A particle in a convex octagon

The vertices are A(0, 0), B(5, 0), C(8, 1), D(9, 6), E(7, 7), F(4, 8), G(2, 8) and H(0, 6). Bound the lowest eigenvalue λ of the continuum −∇² with hard walls.

Bounds are rounded outwards (lower ones down, upper ones up), and mean energies are rounded up. Gaps and errors come from the printed bounds.

Each side has a linear function d that vanishes on it, and a point's distance from it is d/|∇d|.

side | function | length | value at (4, 4) | length/distance
AB | d₁ = y | 5 | 4 | 5/4
BC | d₂ = 3y + 5 − x | √10 | 13 | 10/13
CD | d₃ = y + 39 − 5x | √26 | 23 | 26/23
DE | d₄ = 21 − x − 2y | √5 | 9 | 5/9
EF | d₅ = 28 − x − 3y | √10 | 12 | 5/6
FG | d₆ = 8 − y | 2 | 4 | 1/2
GH | d₇ = x + 6 − y | 2√2 | 6 | 2/3
HA | d₈ = x | 6 | 4 | 3/2

The area is S = 60.5, the perimeter P = 29.488, and the last column adds up to Q = 7.2052. As 3d₁ + d₅ + d₈ = 28, the inradius is R ≤ 28/(3 + √10 + 1) ≤ 3.910. With j = 2.4048255… the first zero of J₀, the classical inequalities for convex regions give:

name | inequality | bound
Hersch | λ ≥ (π/2R)² | 0.1613
Makai | λ ≥ (πP/4S)² | 0.1465
Faber–Krahn | λ ≥ πj²/S | 0.3003
Pólya–Szegő | λ ≤ j²Q/2S | 0.3444
Pólya | λ ≤ (πP/2S)² | 0.5862

Next, |∇ψ|² = (∂yψ)² + (∂xψ)². The longest chords in these directions are 8×(0, 1) (between G and (2, 0)) and 9×(1, 0) (between H and D). On a chord t×v, the squared derivative along v costs at least π²/t², so λ ≥ π²(1/64 + 1/81) ≥ 0.2760.

Barta's bound is the infimum of −∇²φ/φ for a positive φ. With φ = d₁ d₃^0.9 d₄^0.2 d₅^0.6 d₆^0.3 d₇^0.3 d₈^0.8 that ratio is

2.34/d₃² + 0.8/d₄² + 2.4/d₅² + 0.21/d₆² + 0.42/d₇² + 0.16/d₈² − 1.8/(d₁d₃) + 0.8/(d₁d₄) + 3.6/(d₁d₅) + 0.6/(d₁d₆) + 0.6/(d₁d₇) − 1.08/(d₃d₄) − 2.16/(d₃d₅) + 0.54/(d₃d₆) + 3.24/(d₃d₇) + 7.2/(d₃d₈) − 1.68/(d₄d₅) − 0.24/(d₄d₆) − 0.12/(d₄d₇) + 0.32/(d₄d₈) − 1.08/(d₅d₆) − 0.72/(d₅d₇) + 0.96/(d₅d₈) − 0.18/(d₆d₇) − 0.48/(d₇d₈).

Exact Bernstein coefficients on 13 triangles show it to be at least 0.243. At (4.4, 4.1), where d = (4.1, 12.9, 21.1, 8.4, 11.3, 3.9, 6.3, 4.4), it is 0.2437. This bound is below Faber–Krahn's.

Crouzeix–Raviart elements prove λ₂ ≥ 0.740, so Temple's bound is mean − variance/(0.740 − mean). The trial states are d₁d₂d₃d₄d₅d₆d₇d₈ times a polynomial. The mean energy and variance below belong to the polynomial that is best for Temple, and Rayleigh's upper bound has its own.

degree | terms | mean | variance | Temple | Rayleigh | gap/Rayleigh | time
0 | 1 | 0.4132 | 0.12009 | 0.0457 | 0.4132 | 89% | 9 ms
1 | 3 | 0.3892 | 0.10263 | 0.0966 | 0.3815 | 75% | 10 ms
2 | 6 | 0.3711 | 0.08346 | 0.1448 | 0.3462 | 58% | 10 ms
4 | 15 | 0.3794 | 0.07283 | 0.1774 | 0.3286 | 46% | 20 ms
6 | 28 | 0.38463 | 0.065935 | 0.1990 | 0.3215 | 38% | 40 ms
8 | 45 | 0.3893 | 0.0614 | 0.2142 | 0.3182 | 33% | 60 ms

Lehmann–Goerisch with 1036 quintic finite-element functions gives 0.3149022 ≤ λ ≤ 0.3149026. Measured from the latter, Temple's error at degree 8 is about 31 times Rayleigh's. At E, with 171.9°, ψ grows as r^1.05, but these polynomials as r².